A one-dimensional cluster A₂BC with contact forces

The real line holds two bosons A of mass 1, one particle B of mass 2 and one particle C of mass 4. H = Σpᵢ²/2mᵢ + Σgᵢⱼδ(xᵢ − xⱼ) over six pairs (ħ = 1), where g(AA) = 1, g(AB) = −2, g(AC) = −1 and g(BC) = −1. Is A₂BC stable, and where is the bottom E of its spectrum?

Decimal bounds, including those on the margin of stability, are rounded outwards (lower ones down, upper ones up). Percentages come from the printed bounds.

A pair of reduced mass μ has the cusp exp(−κ|x|), with κ = −μg: κ(AA) = −1 × 1/2 = −1/2, κ(AB) = 2 × 2/3 = 4/3, κ(AC) = 1 × 4/5 = 4/5 and κ(BC) = 1 × 4/3 = 4/3. So AB is bound at −½ × 4/3 × 2 = −4/3, AC is bound at −½ × 4/5 × 1 = −2/5 and BC is bound at −½ × 4/3 × 1 = −2/3.

Hall–Post: the internal kinetic energy is the sum of the pairs' relative ones with weights (mᵢ + mⱼ)/8, and each weight divides that pair's energy. Dropping the AA repulsion leaves E ≥ −2 × (4/3)/(3/8) − 2 × (2/5)/(5/8) − (2/3)/(3/4) = −232/25 = −9.2800.

Barta: E is at least the least Hψ/ψ of any positive ψ. The product ψ of the six cusps cancels every δ, and decays in each gap at the rate a = Σκ of the pairs spanning it. With vᵢ = −∂ᵢ ln ψ/mᵢ, the six orderings up to reflection have
ordering | a | v | Hψ/ψ = −Σ½mv² | probability, rounded to sum to 1
AABC | 49/30, 64/15, 44/15 | −49/30, −79/30, 2/3, 11/15 | −2401/1800 − 6241/1800 − 4/9 − 242/225 = −5689/900 | 0.1352
AACB | 49/30, 64/15, 4 | −49/30, −79/30, 1/15, 2 | −2401/1800 − 6241/1800 − 2/225 − 4 = −881/100 | 0.0992
ABAC | 49/30, 89/30, 44/15 | −49/30, −2/3, 1/30, 11/15 | −2401/1800 − 4/9 − 1/1800 − 242/225 = −2569/900 | 0.1944
ABCA | 49/30, 89/30, 49/30 | −49/30, −2/3, 1/3, 49/30 | −2401/1800 − 4/9 − 2/9 − 2401/1800 = −3001/900 | 0.3492
ACAB | 49/30, 89/30, 4 | −49/30, −1/3, −31/30, 2 | −2401/1800 − 2/9 − 961/1800 − 4 = −609/100 | 0.1426
BAAC | 4, 89/30, 44/15 | −2, 31/30, 1/30, 11/15 | −4 − 961/1800 − 1/1800 − 242/225 = −561/100 | 0.0794
The least value, in AACB, proves E ≥ −881/100 = −8.8100. The probabilities go as 1/Πa, and averaging with their unrounded values gives E ≤ −4.7614.

The v need not be a gradient. Squaring ∂ᵢ + mᵢvᵢ proves E ≥ −max Σ½mv² whenever the separation speeds of two neighbours, before and after their exchange, add up to at least −2g: −2 for AA, 4 for AB, 2 for AC and 2 for BC. The optimum rounds to this, with v reversed and negated in mirror images.
ordering | v | Σ½mv²
AABC | −1.36, −2.36, 0.26, 0.79 | 5.0254
AACB | −1.08, −2.08, 0.04, 1.51 | 5.0297
ABAC | −2.2, −0.94, 0.44, 0.91 | 5.0566
ABCA | −2.24, −0.61, 0.39, 1.92 | 5.0283
ACAB | −1.53, −0.41, −0.53, 1.84 | 5.0327
BAAC | −1.87, 0.87, −0.13, 0.75 | 5.0088
In ABCA, for instance, AB has 1.63 + 2.37 = 4 with BACA, BC has 1 + 1 = 2 with ACBA and CA has 1.53 + 0.47 = 2 with ABAC. Hence E ≥ −5.0566.

For an upper bound, let the rate in a gap depend freely on the two groups that it separates: a = 1.8 for A–ABC, 3.7 for B–A₂C, 3.2 for C–A₂B, 4 for A₂–BC and 3.3 for AB–AC.
ordering | probability | v | Σ½mv² | contacts Σga
AABC | 0.1456 | −1.8, −2.2, 0.4, 0.8 | 5.480 | 1.8 − 8 − 3.2 = −9.4
AACB | 0.1259 | −1.8, −2.2, 0.075, 1.85 | 7.474 | 1.8 − 4 − 3.7 = −5.9
ABAC | 0.1764 | −1.8, −0.75, 0.1, 0.8 | 3.468 | −3.6 − 6.6 − 3.2 = −13.4
ABCA | 0.3137 | −1.8, −0.75, 0.375, 1.8 | 4.084 | −3.6 − 3.3 − 1.8 = −8.7
ACAB | 0.1526 | −1.8, −0.375, −0.4, 1.85 | 5.404 | −1.8 − 3.3 − 7.4 = −12.5
BAAC | 0.0858 | −1.85, 0.4, 0.1, 0.8 | 4.788 | −7.4 + 3.3 − 3.2 = −7.3
The unrounded entries give E ≤ −4.8714, and sums of 3, 8 and 24 such functions, with identical particles told apart and then symmetrized, give −4.9112, −4.9266 and −4.9350 (1.0 s).

Against E ≤ −4.9350, relative gaps are 88% for Hall–Post, 79% for Barta and 2.0% for the unrounded v, whose bound is −5.0313 (10 ms). Dropping the AA repulsion lowers that to −5.838. Uncertified, the optimum's multipliers (and the trial state) give probability 0.275 (0.296) to ABCA, 0.145 (0.168) to ABAC and 0.168 (0.163) to ACAB, the trial state's three likeliest orderings, while ⟨δ⟩ is 0.64 (0.73) for AA, 1.53 (1.50) for AB, 1.31 (1.33) for AC and 1.97 (1.96) for BC.

The same bound on the fragments gives thresholds of at least −3.1640 for A + ABC, at least −2.2500 for C + A₂B, −26/15 for AB + AC, −2/3 for A₂ + BC and at least −0.6004 for B + A₂C. So A₂BC is stable, by at least 1.7710, or about 36% of |E|.